Exactly solvable pieces for the spin-1 Heisenberg model on a six-coordinated hexagonal net, J = (−1, 1/2, 1)

Spins 1 sit on an infinite six-coordinated hexagonal net. Its 3D cell has six sites (A1 to A6), and A5(−1,−1,0) is A5 shifted by (−1,−1,0) cells. Each cell's 18 bonds form three symmetry classes:
class 1, J₁ = −1: A1–A2, A1–A5(−1,−1,0), A2–A4(−1,0,−1), A3–A5, A3–A6, A4–A6(0,−1,0) (making chains)
class 2, J₂ = 1/2: A1–A6(0,−1,0), A1–A6(0,−1,−1), A2–A3, A2–A3(0,0,−1), A4–A5, A4–A5(0,0,1) (making chains)
class 3, J₃ = 1: A1–A3(0,0,−1), A1–A4, A2–A5(−1,0,−1), A2–A6, A3–A4(0,0,−1), A5–A6(1,0,−1) (making chains)
H = Σ J Sᵢ·Sⱼ counts each bond once, with ħ = 1. Bound the ground-state energy per site, e.

Decimal bounds are rounded outwards (lower ones down, upper ones up). Gaps and percentages come from the printed numbers.

Let cₖ be the mean of ⟨S·S⟩ over class k. The classes have 1, 1 and 1 bonds per site, so e = −c₁ + (1/2)c₂ + c₃. An operator inequality on a small piece, averaged over its symmetry copies, constrains c₁, c₂ and c₃ in any state. Minimizing e under such constraints gives a lower bound. A piece's sites are numbered as listed, and a sum of spins shares its letter with its quantum number.

Single bonds allow −2 ≤ c₁, c₂, c₃ ≤ 1, so e ≥ −4, with the optimum c = (1, −2, −2).

Stars.
(a) On the three-arm star {A1, A4, A3(0,0,−1), A6(0,−1,0)}, K = S₂+S₃+S₄ and T = S₁+K give S₁·K = (1/2)T(T+1) − (1/2)K(K+1) − 1, with minimum −4 at (K, T) = (3, 2) (next −3 at (2, 1), then −2 at (1, 0)). Its bonds 1–4 (class 2) and 1–2, 1–3 (class 3) give c₂ + 2c₃ ≥ −4, which the last optimum's −6 violates.
By c₁ ≤ 1 and (a), e = (−c₁) + (1/2)(c₂ + 2c₃) ≥ −1 − 2 = −3, now at c = (1, −1, −3/2).

Simplices gain nothing, as c = (1, −1, −3/2) still satisfies the one inequality kept for these pieces: c₁ + c₂ + c₃ ≥ −3, from equal weights on the triangle {A1, A2, A3(0,0,−1)}.

Pieces with weighted inner bonds.
(b) On the tailed triangle {A1, A3(0,0,−1), A4, A6(0,−1,0)}, K = S₃+S₄, L = S₂+K and T = S₁+L give 2S₁·L + S₃·S₄ = T(T+1) − L(L+1) + (1/2)K(K+1) − 4, with minimum −7 at (K, L, T) = (1, 2, 1) and (2, 3, 2) (next −6 at (0, 1, 0)). Its bonds 3–4 (class 1), 1–4 (class 2) and 1–2, 1–3 (class 3), counted with their weights, give c₁ + 2c₂ + 4c₃ ≥ −7, which the last optimum's −7 just meets.
They gain nothing, as c = (1, −1, −3/2) still satisfies all 101 inequalities kept for these pieces. The others aren't listed here.

Trial states give upper bounds.
Point the spins in a plane, with A1 at 0°, A2 at 45°, A3 at 270°, A4 at 180°, A5 at 315°, A6 at 225°, and turn them by 0°, 0° and 90° per cell along the three axes. Then c₁ = cos 45°, c₂ = cos 135° and c₃ = cos 180°, so e ≤ −2.0606.
Put A3, A5 and A6 down and A1, A2 and A4 up, reversing with each step along the second axis. Then 0 of 6, 4 of 6 and 4 of 6 bonds are antiparallel, so c = (1, −1/3, −1/3) and e ≤ −3/2 = −1.5.
On each antiparallel bond, with i up and j down, now apply exp(−2iθ SˣᵢSʸⱼ), and write s = sin θ, u = cos θ. These gates commute, and a partner of spin S shortens a site's mean spin by u^(2S). Summing 2S over a site's partners gives m = 2 (A1, A6), 8 (A2, A3) and 6 (A4, A5). With g = uᵐ⁻¹, a gated bond's ⟨S·S⟩ is multiplied by gᵢgⱼ + s(gᵢ + gⱼ), and any other's by u^(2S) for each partner that its ends don't share:
  c₁ = (1/3)u⁶ + (1/3)u⁸ + (1/3)u¹⁰
  c₂ = (1/3)u⁴ − (1/3)u¹⁰ − (1/3)u¹⁴ − (2/3)su⁵ − (2/3)su⁷
  c₃ = −(1/3)u¹² − (1/3)su − (1/3)su⁵ − (2/3)su⁷
At s = 0.12, c ≈ (0.94370, −0.44055, −0.45988) and e ≤ −1.6238.

Each row keeps the pieces above it, except in the last column. Gaps run from the exact fractions above to the −2.0606 of the coplanar state, relative to its magnitude.
pieces added | inequalities kept for these pieces (the strongest for each left side) | e ≥ | gap | e ≥ from these and single bonds
single bonds | 6 | −4.0000 | 94% | −4.0000
stars | 16 | −3.0000 | 46% | −3.0000
simplices | 1 | −3.0000 | 46% | −4.0000
pieces with weighted inner bonds | 101 | −3.0000 | 46% | −3.0000
The last column also rests on:
  for pieces with weighted inner bonds, e = (5/4)(−c₁) + (1/4)(c₁ + 2c₂ + 4c₃) ≥ −5/4 − 7/4 = −3
Of the inequalities kept in all rows together, 115 aren't printed above, as no bound in the table needs them.

So −3.0000 ≤ e ≤ −2.0606. The coplanar state, with c ≈ (0.7071, −0.7071, −1), leaves slack 0.2929 in c₁ ≤ 1 and 1.2929 in (a). Multiplied by 1 and 1/2, that is 31% and 69% of the gap of 0.9394. With e ≤ −2.0606, single bonds and the lettered inequalities force c₁ ≥ 0.248; c₃ ≤ −0.060.

Varying J₂ alone also uses:
  2c₃ ≥ −3, from equal weights on the two-arm star {A1, A4, A3(0,0,−1)}
  2c₂ + c₃ ≥ −4, from equal weights on the three-arm star {A1, A4, A6(0,−1,0), A6(0,−1,−1)}
  2c₂ + 2c₃ ≥ −5, from equal weights on the four-arm star {A1, A4, A3(0,0,−1), A6(0,−1,0), A6(0,−1,−1)}
The bound is then a broken line:
J₂ | optimal c | e ≥
0 to 1 | (1, −1, −3/2) | −5/2 − J₂
1 to 2 | (1, −3/2, −1) | −2 − (3/2)J₂